Temple and Lehmann bounds for the exponential well in the s wave

In the continuum in three dimensions, H = −∇² + V(r) (ħ = 1, mass ½), with V(r) = −10e^(−r). Bound the lowest level E with ℓ = 0, using N-term polynomials in r times r e^(−1.25r) or in r² times r e^(−0.6r²) as reduced radial functions. Errors are relative to the binding energy.

Bounds are rounded outwards (lower ones down, upper ones up), and Temple's parameter ρ is rounded down. Errors and the gap come from the printed numbers.

Temple's bound, E ≥ ⟨H⟩ − σ²/(ρ − ⟨H⟩) with σ² = ⟨H²⟩ − ⟨H⟩², follows from (H − E)(H − ρ) ≥ 0. It needs a ρ above ⟨H⟩ and no higher than the rest of this sector's spectrum. Interval arithmetic shows V ≥ −0.0871 − 0.05567296/sinh²(0.68r) − 6.35226624 sech²(0.68r). That Pöschl–Teller potential, a constant plus α²s(s − 1)/sinh²(αr) − α²b(b + 1) sech²(αr) with α = 0.68, s = 0.86 and b = 3.24, adds −α²(b − s − 2n)² to that constant for n nodes. It therefore has its second level at −0.0871 − (0.68·0.38)² ≈ −0.154, so take ρ = −0.2. For reference, node counting gives −2.1824077 < E < −2.1824076. The tables give the N-term Ritz upper bound, that state's variance and Temple bound, and Lehmann's lower bound. Brackets give errors from the middle of the node count's interval.

For u = r e^(−1.25r), Hu/u = 2.5/r − 1.5625 − 10e^(−r). ⟨1/r⟩ = 5/4 = 1.25 and ⟨e^(−r)⟩ = 125/343 ≈ 0.364431, so ⟨H⟩ ≈ −2.08181. The square is 6.25/r² − 7.8125/r + 2.44140625 − 50e^(−r)/r + 31.25e^(−r) + 100e^(−2r), so ⟨H²⟩ ≈ 19.5313 − 9.7656 + 2.4414 − 31.8878 + 11.3885 + 17.1468 ≈ 8.855 and σ² ≈ 4.521. Temple subtracts 4.521/1.882 ≈ 2.402.
With u normalized and ru added, the matrices of 1, H and H² are S ≈ [[1, 1.2], [1.2, 1.92]], H ≈ [[−2.08181, −2.4987], [−2.4987, −2.56994]] and G ≈ [[8.85454, 1.73267], [1.73267, 9.34489]]. From the unrounded entries, Ritz's equation is λ² + 1.18781λ − 1.86115 ≈ 0. Lehmann's bound, the best Temple bound in the span, is the root below ρ of det(G − ρH − λ(H − ρS)), here λ² − 29.8466λ − 73.8696 ≈ 0.
N | Ritz | its σ² | its Temple bound | Lehmann
1 | −2.08 (4.7%) | 4.52 | −4.49 (106%) | −4.49 (106%)
2 | −2.08 (4.7%) | 4.514 | −4.49 (106%) | −2.30 (5.4%)
3 | −2.148 (1.6%) | 1.19 | −2.76 (26%) | −2.249 (3.1%)
4 | −2.1770 (0.25%) | 0.105 | −2.231 (2.2%) | −2.1899 (0.34%)
6 | −2.18223 (0.0081%) | 0.0401 | −2.203 (0.94%) | −2.1863 (0.18%)
8 | −2.182327 (0.0037%) | 0.0138 | −2.1893 (0.32%) | −2.18308 (0.031%)
At N = 8 (50 ms), the Ritz state's innermost 1% of probability carries 89% of σ², and its outermost 1% carries 1%. The node count's ρ = −0.07 would take Lehmann's bound to −2.18299 (0.027%).

For u = r e^(−0.6r²), Hu/u = 3.6 − 1.44r² − 10e^(−r). ⟨r²⟩ = 5/4 = 1.25 and ⟨e^(−r)⟩ ≈ 0.3898298, so ⟨H⟩ ≈ −2.098298. The square is 12.96 − 10.368r² + 2.0736r⁴ − 72e^(−r) + 28.8r²e^(−r) + 100e^(−2r), so ⟨H²⟩ ≈ 12.9600000 − 12.9600000 + 5.4000000 − 28.0677489 + 10.0095112 + 17.6908392 ≈ 5.0326015 and σ² ≈ 0.62975. Temple subtracts 0.62975/1.8983 ≈ 0.33174.
Adding r²u gives S ≈ [[1, 1.25], [1.25, 2.60417]], H ≈ [[−2.0983, −2.72552], [−2.72552, −2.07765]] and G ≈ [[5.0326, 6.74045], [6.74045, 13.6897]]. From the unrounded entries, Ritz's equation is λ² + 0.699033λ − 2.94619 ≈ 0. Lehmann's is λ² − 0.537800λ − 7.20179 ≈ 0.
N | Ritz | its σ² | its Temple bound | Lehmann
1 | −2.0982 (3.9%) | 0.630 | −2.44 (12%) | −2.44 (12%)
2 | −2.101 (3.7%) | 0.642 | −2.44 (12%) | −2.43 (11%)
3 | −2.1732 (0.42%) | 0.158 | −2.254 (3.3%) | −2.250 (3.1%)
4 | −2.17329 (0.42%) | 0.1534 | −2.252 (3.2%) | −2.241 (2.7%)
6 | −2.1805 (0.087%) | 0.0553 | −2.209 (1.2%) | −2.206 (1.1%)
8 | −2.18180 (0.028%) | 0.0260 | −2.195 (0.58%) | −2.194 (0.53%)
At N = 8 (1.1 s), the Ritz state's innermost 1% of probability carries 38% of σ², and its outermost 1% carries 6%.

With ρ = −0.2, the tables give at best −2.18308 ≤ E ≤ −2.182327, a gap of 0.035%.